Bose–Bose mixture on the square lattice at filling 1/2 + 1/2

Each site of the infinite square lattice holds any number of bosons a and b, with n = n_a + n_b. A site has 4 neighbours.
H = −Σ_⟨ij⟩ K_ij + Σ u_i, with K_ij = a_i†a_j + ½b_i†b_j + h.c. and u = 8n_a(n_a − 1) + 8n_b(n_b − 1) + 8n_a n_b.
Bound e, the lowest energy per site at mean density ⟨n_a⟩ = 1/2 and ⟨n_b⟩ = 1/2.

Bounds and percentage ranges are rounded outwards (lower ends down, upper ends up). Gaps and other percentages come from the printed numbers.

Anderson's bound writes H as a sum of overlapping cluster Hamiltonians h, each at least its lowest level. A chemical potential handles the density: replacing u by v = u − n_b shifts e by −0.5. Each h conserves N = Σ n, so small N can be diagonalized (levels at or near the minimum are rounded down, to certified floors). For the tail of large N, h is bounded by a sum of one-site floors, since K_ij ≤ κ_i + κ_j with κ = n_a + ½n_b, and minimizing over the composition gives u ≥ 6n² − 8n. Of the coefficients of n_a and n_b, the lower is used for n.
A bond has h = −K₁₂ + ¼(v₁ + v₂). On |a, b⟩, |ab, 0⟩ (symmetrized) it is [−1/4, −3/2; −3/2, 7/4]. For N = 0…3 the lowest levels, with their (N_a, N_b), are 0, −1 (1, 0), −1.0528 (1, 1), 0.225 (1, 2). For whole n the floor is 1.5n² − 3n ≥ 2n − 4 on each end, so h ≥ 2N − 8, which is at least 0 from N = 4 on. So e ≥ 0.5 + 2 × (−1.0528) ≥ −1.606.

For the star of bonds around a site, let h be 0.64u − 1.85n_a − 2.23n_b at the centre, plus the mean of 0.36u − 0.24n_a − 0.69n_b − 2K over its 4 neighbours. For N = 0…8 the lowest levels, with their (N_a, N_b), are 0, −2.345 (0, 1), −2.863 (1, 1), −3.197 (2, 1), −3.352 (2, 2), −3.358 (3, 2), −3.094 (3, 3), −2.647 (3, 4), −2.012 (4, 4), and none is below −1.139 from there to N = 11. For whole n the floor is 3.84n² − 8.97n ≥ 2n − 7.13 on the centre and 0.54n² − 1.28n ≥ 2n − 4.98 on each of 4 tips, so h ≥ 2N − 27.05, which is at least −3.05 from N = 12 on. The stars add up to H with u replaced by u − 2.09n_a − 2.92n_b, so e ≥ 2.505 − 3.358 ≥ −0.853.

Trial states bound e from above. The best Gutzwiller product of one-site states that was found has probabilities P(0), P(1), … ≈ 0.121, 0.760, 0.117, 0.002, <0.001, … with |⟨a⟩| = 0.53 and |⟨b⟩| = 0.48. From its unrounded amplitudes, on-site energy 1.163 and hopping −1.601 give e ≤ −0.438. Products of clusters of 2 sites, holding 1/4 of the bonds, give −0.470. Those of 3 sites, holding 1/3 of the bonds, give −0.481.

In the table, a cluster's bonds first have equal weights within a class, each with its share of its ends. Then each u, n_a, n_b and bond gets its own weight. The chemical potential is optimized for every entry. Sectors up to the listed N are certified one by one, on symmetric states, which hold the lowest level by Perron–Frobenius. Gaps from the reweighted bounds to −0.481 are relative to T = 1.61, the size of the hopping energy in the cluster product.
clusters | sites | N ≤ | states in the largest sector | e ≥ (equal) | e ≥ (reweighted) | gap | seconds
bonds | 2 | 18 | 50 | −1.606 | −1.606 | 70% | 0.9
pairs of adjacent bonds | 3 | 7 | 78 | −1.167 | −1.134 | 41% | 0.4
4-rings | 4 | 8 | 177 | −1.026 | −1.026 | 34% | 0.4
stars | 5 | 12 | 2524 | −0.878 | −0.853 | 23% | 7

Once averaged over the lattice's symmetries, a state has the same ⟨n⟩, ⟨u⟩ and ⟨K⟩ throughout each class, and reweighting exploits that. The optimum of the equally weighted stars has these uncertified averages:
part | averages | its best share of the class's u or K
α: 1 site of degree 4 | ⟨n⟩ = 1.00, ⟨u⟩ = 1.10 | 0.64
β: 4 sites of degree 1 | ⟨n⟩ = 1.00, ⟨u⟩ = 0.76 | 0.36
4 bonds α–β | ⟨K⟩ = 0.90 | 1.00
After reweighting, ⟨u⟩ = 0.98 on sites and ⟨K⟩ = 0.92 on bonds. Leaving the weights of n or of u unoptimized gives −0.860 or −0.878. With all weights free, also making equivalent sites agree on every P(n) up to n = 4 gives −0.850. At the reweighted optimum (−0.853) the 5-site cluster has N = 5, and P(n) ≈ 0.107, 0.787, 0.105, 0.001, <0.001, … on a site of degree 4, against 0.118, 0.766, 0.114, 0.002, <0.001, … in the cluster product. Thus −0.850 ≤ e ≤ −0.481, and the Gutzwiller bound is too high by 2.6% to 26% of T.

With the hopping scaled by s, using reweighted 4-rings:
s | e ≥ | Gutzwiller e ≤
1/4 | −0.062 | 0.000
1/2 | −0.255 | 0.000
3/4 | −0.583 | −0.105
5/4 | −1.551 | −0.882
3/2 | −2.130 | −1.392
2 | −3.384 | −2.527
As e is concave in s, the true hopping energy at s = 1 is at least (−3.384 + 0.481)/1 = −2.903 and at most (−0.481 + 0.062)/0.75 < −0.558.